Which solvable potential comes closest to the field of an exponential charge?

In the continuum in three dimensions, H = −½∇² + V(r) in atomic units, with V(r) = −1/r + (1/r + 0.25)e^(−0.5r). With n radial nodes, bound the levels (n = 0, ℓ = 3), (n = 2, ℓ = 1), (n = 3, ℓ = 0) and (n = 2, ℓ = 3) by pointwise comparison with solvable potentials. Errors, in brackets, are relative to the binding energy.

Bounds are rounded outwards (lower ones down, upper ones up). Errors and the gap come from the printed numbers.

Let U be V plus the centrifugal term. If U − W ≥ c everywhere, min–max puts each level above c plus W's level, and U − W ≤ c puts it below. Each c is proved in interval arithmetic, for rounded parameters. Only some of the forms tried are listed. On each side the last is the best, leaving aside any that barely improves on a simpler one. Errors are measured from the middle of the node count's interval.

For n = 0, ℓ = 3, U = −1/r + (1/r + 0.25)e^(−0.5r) + 6/r², and a validated node count gives −0.030631 < E < −0.030630.
- The Coulomb form, W = ½[s(s − 1)/r² − b/r], has the level ½[−b²/(2n + 2s)²]. With s = 4 and b = 1.97: W = 6/r² − 0.985/r and U − W ≥ −0.000834, tightest at r ≈ 16. Adding ½[−(1.97/8)²] ≈ −0.030320 gives E ≥ −0.03116 (1.7%).
- The Pöschl–Teller form, W = ½[α²s(s − 1)/sinh²(αr) − α²b(b + 1) sech²(αr)], has the level ½[−α²(b − s − 2n)²] if b > s + 2n. With α = 0.065, s = 3.02 and b = 4.83: W = 0.012887095/sinh²(0.065r) − 0.05948567625 sech²(0.065r) and U − W ≥ −0.024191, tightest at r ≈ 11 and 22. Adding ½[−(0.065·1.81)²] ≈ −0.006921 gives E ≥ −0.03112 (1.6%).
- From below, the search found no gain from moving s away from 4 in the Coulomb form.
- The oscillator form, W = ½[s(s − 1)/r² + b²r²], has the level ½[b(4n + 2s + 1)]. With s = 4 and b = 0.0109: W = 6/r² + 0.000059405r² and U − W ≤ −0.07372, tightest at r ≈ 20. Adding ½[0.0109·9] ≈ 0.04905 gives E ≤ −0.0246 (20%).
- Pöschl–Teller, with α = 0.045, s = 4 and b = 9.16: W = 0.01215/sinh²(0.045r) − 0.09422892 sech²(0.045r) and U − W ≤ 0.00006, tightest at r ≈ 18 and ∞. Adding ½[−(0.045·5.16)²] ≈ −0.026958 gives E ≤ −0.0268 (13%).
- Kratzer, with s = 4.48 and b = 2.39: W = 7.7952/r² − 1.195/r and U − W ≤ 0.005331, tightest at r ≈ 18. Adding ½[−(2.39/8.96)²] ≈ −0.035575 gives E ≤ −0.03024 (1.3%).
The gap is 2.9%. This is how far the two best curves lie from U:
r | 8.5 | 13 | 18 | 25 | 33
probability inside r | 2% | 17% | 50% | 85% | 98%
Pöschl–Teller, below | 0.001133 | 0.000251 | 0.000181 | 0.000179 | 0.001845
Kratzer, above | 0.001993 | 0.000462 | 0.000001 | 0.000402 | 0.001070

For n = 2, ℓ = 1, U = −1/r + (1/r + 0.25)e^(−0.5r) + 1/r², and a validated node count gives −0.025468 < E < −0.025467.
- Coulomb, with s = 2 and b = 1.97: W = 1/r² − 0.985/r and U − W ≥ −0.00084, tightest at r ≈ 16. Adding ½[−(1.97/8)²] ≈ −0.03032 gives E ≥ −0.0312 (23%).
- Pöschl–Teller, with α = 0.072, s = 1.52 and b = 6.57: W = 0.0020487168/sinh²(0.072r) − 0.1289128608 sech²(0.072r) and U − W ≥ −0.02577, tightest at r ≈ 4.4 and 28. Adding ½[−(0.072·1.05)²] ≈ −0.00286 gives E ≥ −0.0287 (13%).
- Oscillator, with s = 2 and b = 0.00368: W = 1/r² + 0.0000067712r² and U − W ≤ −0.03575, tightest at r ≈ 42. Adding ½[0.00368·13] ≈ 0.02392 gives E ≤ −0.0118 (54%).
- Pöschl–Teller, with α = 0.026, s = 2 and b = 12.6: W = 0.000676/sinh²(0.026r) − 0.05791968 sech²(0.026r) and U − W ≤ 0.00012, tightest at r ≈ 30 and ∞. Adding ½[−(0.026·6.6)²] ≈ −0.01472 gives E ≤ −0.0146 (43%).
- Kratzer, with s = 2.8 and b = 2.23: W = 2.52/r² − 1.115/r and U − W ≤ 0.002176, tightest at r ≈ 26. Adding ½[−(2.23/9.6)²] ≈ −0.026980 gives E ≤ −0.02480 (2.6%).

For n = 3, ℓ = 0, U = −1/r + (1/r + 0.25)e^(−0.5r), and a validated node count gives −0.02174 < E < −0.02173.
- Coulomb, with s = 1 and b = 1.97: W = −0.985/r and U − W ≥ −0.00084, tightest at r ≈ 16. Adding ½[−(1.97/8)²] ≈ −0.03032 gives E ≥ −0.0312 (44%).
- Pöschl–Teller, with α = 0.075, s = 0.82 and b = 7.62: W = −0.000415125/sinh²(0.075r) − 0.184737375 sech²(0.075r) and U − W ≥ −0.02532, tightest at r ≈ 2.1 and 31. Adding ½[−(0.075·0.8)²] ≈ −0.00180 gives E ≥ −0.0272 (25%).
- Oscillator, with s = 1 and b = 0.00234: W = 0.0000027378r² and U − W ≤ −0.02643, tightest at r ≈ 57. Adding ½[0.00234·15] ≈ 0.01755 gives E ≤ −0.0088 (60%).
- Pöschl–Teller, with α = 0.02, s = 1 and b = 14.5: W = −0.04495 sech²(0.02r) and U − W ≤ 0.00017, tightest at r ≈ 38 and ∞. Adding ½[−(0.02·7.5)²] ≈ −0.01125 gives E ≤ −0.0110 (49%).
- Kratzer, with s = 2.24 and b = 2.14: W = 1.3888/r² − 1.07/r and U − W ≤ 0.00089, tightest at r ≈ 40. Adding ½[−(2.14/10.48)²] ≈ −0.02085 gives E ≤ −0.0199 (8.4%).

For n = 2, ℓ = 3, U = −1/r + (1/r + 0.25)e^(−0.5r) + 6/r², and a validated node count gives −0.013644 < E < −0.013643.
- Pöschl–Teller, with α = 0.036, s = 2.43 and b = 8.06: W = 0.0022517352/sinh²(0.036r) − 0.0473192928 sech²(0.036r) and U − W ≥ −0.01297, tightest at r ≈ 11 and 51. Adding ½[−(0.036·1.63)²] ≈ −0.00172 gives E ≥ −0.0147 (7.7%).
- Coulomb, with s = 4 and b = 2: W = 6/r² − 1/r and U − W ≥ 0, tightest at r = ∞. Adding ½[−(2/12)²] ≈ −0.013889 gives E ≥ −0.01389 (1.8%).
- Oscillator, with s = 4 and b = 0.00161: W = 6/r² + 0.00000129605r² and U − W ≤ −0.0206, tightest at r ≈ 73. Adding ½[0.00161·17] ≈ 0.01369 gives E ≤ −0.0069 (49%).
- Pöschl–Teller, with α = 0.015, s = 4 and b = 16.6: W = 0.00135/sinh²(0.015r) − 0.032868 sech²(0.015r) and U − W ≤ 0.00004, tightest at r ≈ 52 and ∞. Adding ½[−(0.015·8.6)²] ≈ −0.00832 gives E ≤ −0.0082 (40%).
- Kratzer, with s = 4.37 and b = 2.13: W = 7.36345/r² − 1.065/r and U − W ≤ 0.000775, tightest at r ≈ 3.2 and 42. Adding ½[−(2.13/12.74)²] ≈ −0.013976 gives E ≤ −0.01320 (3.3%).

By these comparisons, the step from (n = 0, ℓ = 3) up to (n = 2, ℓ = 1) is between 0.0015 and 0.0064, which proves their order.